Relaxation rate of the East model with a softened constraint

In equilibrium the sites of an infinite chain independently hold 0 or 1, with probabilities 2/3 and 1/3. Site i is redrawn at rate 1 if site i + 1 is 1, and at rate 1/100 otherwise. Bound the generator's gap Δ.

All bounds are rounded outwards (lower ones down, upper ones up). The percentage width comes from the printed bounds, as does the percentage after “at least”, which is rounded down.

Minus the generator is H = Σhᵢ, where hᵢ = g(1 − average over site i), and the rate g depends on the context, which is written with a dot for that site. Comparison with independent sites gives Δ ≥ 1/100.

On 2 free sites (in parentheses) between fixed ones, the nonzero blocks of H are
(00,01,10,11)0: [[2,−1,−1,0], [−2,102,0,−100], [−2,0,3,−1], [0,−200,−2,202]]/300, characteristic polynomial x(100x − 1)(5000x² − 5100x + 67), eigenvalues 0, 1/100, 0.0133, 1.01
(00,01,10,11)1: [[101,−100,−1,0], [−200,300,0,−100], [−2,0,102,−100], [0,−200,−200,400]]/300, characteristic polynomial x(x − 1)(100x² − 201x + 35), eigenvalues 0, 0.193, 1, 1.82

On 3 free sites, the nonzero blocks of H are
(000,001,010,011,100,101,110,111)0: [[3,−1,−1,0,−1,0,0,0], [−2,103,0,−100,0,−1,0,0], [−2,0,103,−1,0,0,−100,0], [0,−200,−2,302,0,0,0,−100], [−2,0,0,0,4,−1,−1,0], [0,−2,0,0,−2,104,0,−100], [0,0,−200,0,−2,0,203,−1], [0,0,0,−200,0,−200,−2,402]]/300, eigenvalues 0, 1/100, 0.0133, 0.0165, 0.199, …
(000,001,010,011,100,101,110,111)1: [[102,−100,−1,0,−1,0,0,0], [−200,301,0,−100,0,−1,0,0], [−2,0,202,−100,0,0,−100,0], [0,−200,−200,500,0,0,0,−100], [−2,0,0,0,103,−100,−1,0], [0,−2,0,0,−200,302,0,−100], [0,0,−200,0,−2,0,302,−100], [0,0,0,−200,0,−200,−200,600]]/300, characteristic polynomial x(x − 1)(100x − 101)(100x² − 201x + 35)(5000x³ − 20100x² + 18667x − 1323), eigenvalues 0, 0.0772, 0.193, 1, 101/100, …

Upper bounds. A test function Σₓe^(ikx)uₓ gives Δ ≤ f/S, its Dirichlet form over its variance, per site. Below, [w] is 1 where the string w occurs and 0 elsewhere. For u = [000000] at k = 0, f sums probability × rate × |change|² over one direction of each move that contributes: 00000(1→0)00000 0.00578 × 1/150 × 36; 00000(1→0)00001 0.00289 × 1/150 × 25; 00000(1→0)0001 256/59049 × 1/150 × 16; 00000(1→0)001 128/19683 × 1/150 × 9; 00000(1→0)01 64/6561 × 1/150 × 4; 00000(1→0)1 32/2187 × 2/3 × 1; 10000(1→0)00000 0.00289 × 1/150 × 25; 10000(1→0)00001 0.00145 × 1/150 × 16; 10000(1→0)0001 128/59049 × 1/150 × 9; 10000(1→0)001 64/19683 × 1/150 × 4; 10000(1→0)01 32/6561 × 1/150 × 1; 1000(1→0)00000 256/59049 × 1/150 × 16; 1000(1→0)00001 128/59049 × 1/150 × 9; 1000(1→0)0001 64/19683 × 1/150 × 4; 1000(1→0)001 32/6561 × 1/150 × 1; 100(1→0)00000 128/19683 × 1/150 × 9; 100(1→0)00001 64/19683 × 1/150 × 4; 100(1→0)0001 32/6561 × 1/150 × 1; 10(1→0)00000 64/6561 × 1/150 × 4; 10(1→0)00001 32/6561 × 1/150 × 1; 1(1→0)00000 32/2187 × 1/150 × 1. S is the Fourier sum of the covariances at all distances, and both come from unrounded values. The best few distinct bounds from each length of string, with k the best multiple of π/2 or π/3 for each u:
u | mean | covariance at distance 0, 1, … | k | S | f | Δ ≤
[0] | 2/3 | 2/9 | 0 | 2/9 | 17/225 | 17/50
[00] | 4/9 | 20/81, 8/81 | 0 | 4/9 | 109/2025 | 109/900
[10] | 2/9 | 14/81, −4/81 | π | 22/81 | 56/2025 | 28/275
[000] | 8/27 | 152/729, 80/729, 32/729 | 0 | 376/729 | 712/18225 | 89/1175
[100] | 4/27 | 92/729, −16/729, −16/729 | π/2 | 124/729 | 341/18225 | 11/100
[0000] | 16/81 | 1040/6561, 608/6561, 320/6561, 128/6561 | 0 | 3152/6561 | 0.02856 | 0.0595
[00000] | 32/243 | 0.114, 0.0704, 0.0412, 0.0217, … | 0 | 0.3983 | 0.02089 | 0.0525
[000000] | 64/729 | 0.0801, 0.0508, 0.0313, 0.0183, … | 0 | 0.3079 | 0.01523 | 0.0495
Optimizing u on 2, 3, 7, 9 sites (2, 4, 64, 256 parameters, 0.4 s) gives Δ ≤ 0.101, 0.0602, 0.0337, 0.0325.

Lower bounds. Let εₘ be the least nonzero level of m consecutive terms with the worst fixed boundary. Terms more than 1 apart commute, so their products are ≥ 0, and ‖h‖ ≤ 1. Squaring the block and adding its translates, as Knabe did, then gives Δ ≥ (mεₘ − 1)/(m − 1), which no length below makes positive. More flexibly, a semidefinite program makes Σᵢⱼhᵢhⱼ/(m − |i − j|) − γΣhᵢ/m + Y⊗1 − 1⊗Y ≥ 0 on the block, where Y acts on the excited states of m − 1 terms, within each class of strings that they connect. Over all translates Y cancels and only distant products are missing, so H² ≥ γH and Δ ≥ γ.
m | largest matrix | εₘ ≥ | that boundary | unknowns in Y | γ | seconds
2 | 4 | 1/100 | …0 | 2 | fails (≈ −0.54) | <0.01
3 | 8 | 1/100 | …0 | 12 | fails (≈ −0.037) | <0.01
4 | 16 | 1/100 | …0 | 56 | 0.00683 | 0.02
5 | 32 | 1/100 | …0 | 240 | 0.0214 | 0.05
6 | 64 | 1/100 | …0 | 992 | 0.0268 | 0.5
7 | 128 | 0.0099999 | …0 | 4032 | 0.0296 | 13
8 | 256 | 0.0099999 | …0 | – | not run | 0.07
9 | 512 | 0.0099999 | …0 | – | not run | 0.4

What mattered at m = 6. Each version of that inequality is limited by a worst block state (uncertified), whose products at distance 0, 1, … add up to about the best γ, in units of its energy. With Y = 0 it has ≈0, ≈0, 33, 33, 24, 10% of its energy on successive terms, whereas Y forces equal shares.
version | % of its energy in the leading contexts | products by distance | γ
Y = 0 | ·1: 74, ·0: 26 | 0.746, −0.918, 0.104, 0.007, ≈0, ≈0 | none
no products beyond distance 1 | ·1: 64, ·0: 36 | 0.641, −0.760 | none
full | ·0: 71, ·1: 29 | 0.2938, −0.3189, 0.0394, 0.0065, 0.0040, 0.0020 | 0.0268

So 0.0296 ≤ Δ ≤ 0.0325, a width of 8.9% of the upper bound. The level ε₉ ≤ 0.0100001, with ≈0, ≈0, ≈0, ≈0, ≈0, ≈0, ≈0, ≈0, 100% of its energy on successive terms, lies at least 66% below Δ: the ends put it inside the bulk gap.